A moment hierarchy for spins 5/2 on a 2×4 grid

All 8 sites have spin s = 5/2. H = Σ J Sᵢ·Sⱼ over 10 bonds:
J = 1 on 1–2, 1–5, 2–3, 2–6, 3–4, 3–7, 4–8, 5–6, 6–7, 7–8
It has 1,679,616 states and 4 site symmetries. Enclose its ground-state energy E₀.

Bounds, including those in the coupled state's steps, are rounded outwards (lower ones down, upper ones up). Gaps and percentages come from the printed bounds.

Luttinger–Tisza. As a matrix, J + diag(μ) ⪰ 0 for μ = 2 on {1,4,5,8} and 3 on {2,3,6,7}. Then H + ½Σ μSᵢ² is a sum of squares, and E₀ ≥ −½Σ μ s(s+1) = −½(4×2×8.75 + 4×3×8.75) ≥ −87.500. With s² instead, unentangled states have ⟨H⟩ ≥ −62.500.

Or split H into solvable pieces and their symmetry images, and add up the minima. S(A) sums the spins on the sites A:
  0.5 S₂·S(1,3,6) ≥ −0.5×(5/2)×(15/2 + 1) = −10.625; likewise S₃·S(2,4,7), S₆·S(2,5,7) and S₇·S(3,6,8)
  0.5 S₁·S(2,5) ≥ −0.5×(5/2)×(5 + 1) = −7.5; likewise S₄·S(3,8), S₅·S(1,6) and S₈·S(4,7)
Pairs in several pieces get their full J: 2×0.5 = 1 on 1–2, 1–5, 2–3, 2–6 (and pairs equivalent by symmetry). So E₀ ≥ −4×10.625 − 4×7.5 = −72.5. Luttinger–Tisza's optimum would make 0.5 S₂·S(1,3,6) ≈ −13.1, below its minimum.

From above, couple spins of sizes a and b to c (a ⊗ b → c), step by step. In a coupled state Sᵢ acts as gᵢS(A) (projection theorem), with g = 1 at first. Joining A to B adds the energy K times the product S(A)·S(B), where K = Σ J gᵢgⱼ over the bonds between them:
  Align S(1,6,8) to 15/2: g = 1/3.
  Align S(2,4,7) to 15/2: g = 1/3.
  S(2,4,7) with S₃, 15/2 ⊗ 5/2 → 5: product (30 − 63.75 − 8.75)/2 = −21.25, K = 3×1×(1/3) = 1, energy −21.25; g scales by (63.75 − 21.25)/30 = 17/12 and −5/12.
  S(2,3,4,7) with S₅, 5 ⊗ 5/2 → 15/2: product (63.75 − 30 − 8.75)/2 = 12.5, K = 0, energy 0; g scales by (30 + 12.5)/63.75 = 2/3 and 1/3.
  S(1,6,8) with S(2,3,4,5,7), 15/2 ⊗ 15/2 → 0: product (0 − 63.75 − 63.75)/2 = −63.75, K = 5×1×(17/54)×(1/3) + 2×1×(1/3)×(1/3) = 121/162, energy < −47.615.
So E₀ ≤ −21.25 − 47.615 = −68.865, with S = 0.

Matrix-product states of spin 0 keeping 10, 30 and 91 multiplets (0.7 s) certify E₀ ≤ −70.917, −70.9212 and −70.9212. From below, minimize ⟨H⟩ over moments that obey ⟨O†O⟩ ≥ 0 for O in a growing span of operators, and two commutator conditions that any ground state meets. Quadratics are Sᵢ·Sⱼ, Sᵢ×Sⱼ and the symmetric traceless tensors SᵢᵃSⱼᵇ (also with i = j). Gaps are relative to the best trial energy, −70.9212:
  the identity and the 8 spins, which is Luttinger–Tisza with the best μ (10 moments, <0.1 s): E₀ ≥ −87.500, gap 23%
  + quadratics on the 10 bonds (69 moments, <0.1 s): E₀ ≥ −71.258, gap 0.47%
  + quadratics on 20 pairs within distance 2 (119 moments, <0.1 s): E₀ ≥ −71.029, gap 0.15%
  + quadratics on all 28 pairs (128 moments, 0.1 s): E₀ ≥ −70.990, gap 0.097%
  + ⟨[H, Sᵢ·Sⱼ×Sₖ]⟩ = 0 (128 moments, 0.1 s): E₀ ≥ −70.972, gap 0.072%
  + ⟨[O†, [H, O]]⟩ ≥ 0 (128 moments, 0.4 s): E₀ ≥ −70.957, gap 0.050%
  + Sᵢ(Sⱼ·Sₖ) and Sᵢ·Sⱼ×Sₖ on connected sites (484 moments, 0.6 s): E₀ ≥ −70.9222, gap 0.0014%
So −8.86528 ≤ E₀/8 ≤ −8.86515. Entanglement gains at least −62.5 + 70.9212 = 8.4212, and the enclosure's width, 0.001, is 0.012% of that.

The quadratics gain 16.51 in reaching −70.990. That bound falls to −72.035 (6% of the gain lost) without Sᵢ·Sⱼ, falls to −82.390 (69% of the gain lost) without Sᵢ×Sⱼ and barely changes without the tensors.

Uncertified mean ⟨Sᵢ·Sⱼ⟩ in the last relaxation (trial state in brackets), for 24 of the 28 pairs:
  distance 1: −7.11 (−7.11) on 4 pairs like 1–2, −7.55 (−7.55) on 2 pairs like 1–5, −6.75 (−6.75) on 2 pairs like 2–3, −6.93 (−6.93) on 2 pairs like 2–6
  distance 2: 5.70 (5.70) on 4 pairs like 1–3, 6.15 (6.15) on 4 pairs like 1–6, 5.95 (5.95) on 2 pairs like 2–7
  distance 3: −5.54 (−5.54) on 2 pairs like 1–4
  distance 4: 5.36 (5.36) on 2 pairs like 1–8
The pieces' gap of 2.2% arises as the trial state's unrounded correlations give 0.5 S₂·S(1,3,6) ≈ −10.40 against −10.625 and 0.5 S₁·S(2,5) ≈ −7.33 against −7.5.

With ⟨H⟩ at most the trial energy, quadratics and commutators certify that in any ground state ⟨Sᵢ·Sⱼ⟩, averaged over the 2 pairs like 2–3, is in [−6.79, −6.7], below the unentangled limit −6.25. Likewise S(S+1) ≤ 0.2, so the total spin is 0. As no loop is frustrated, Lieb–Mattis agrees.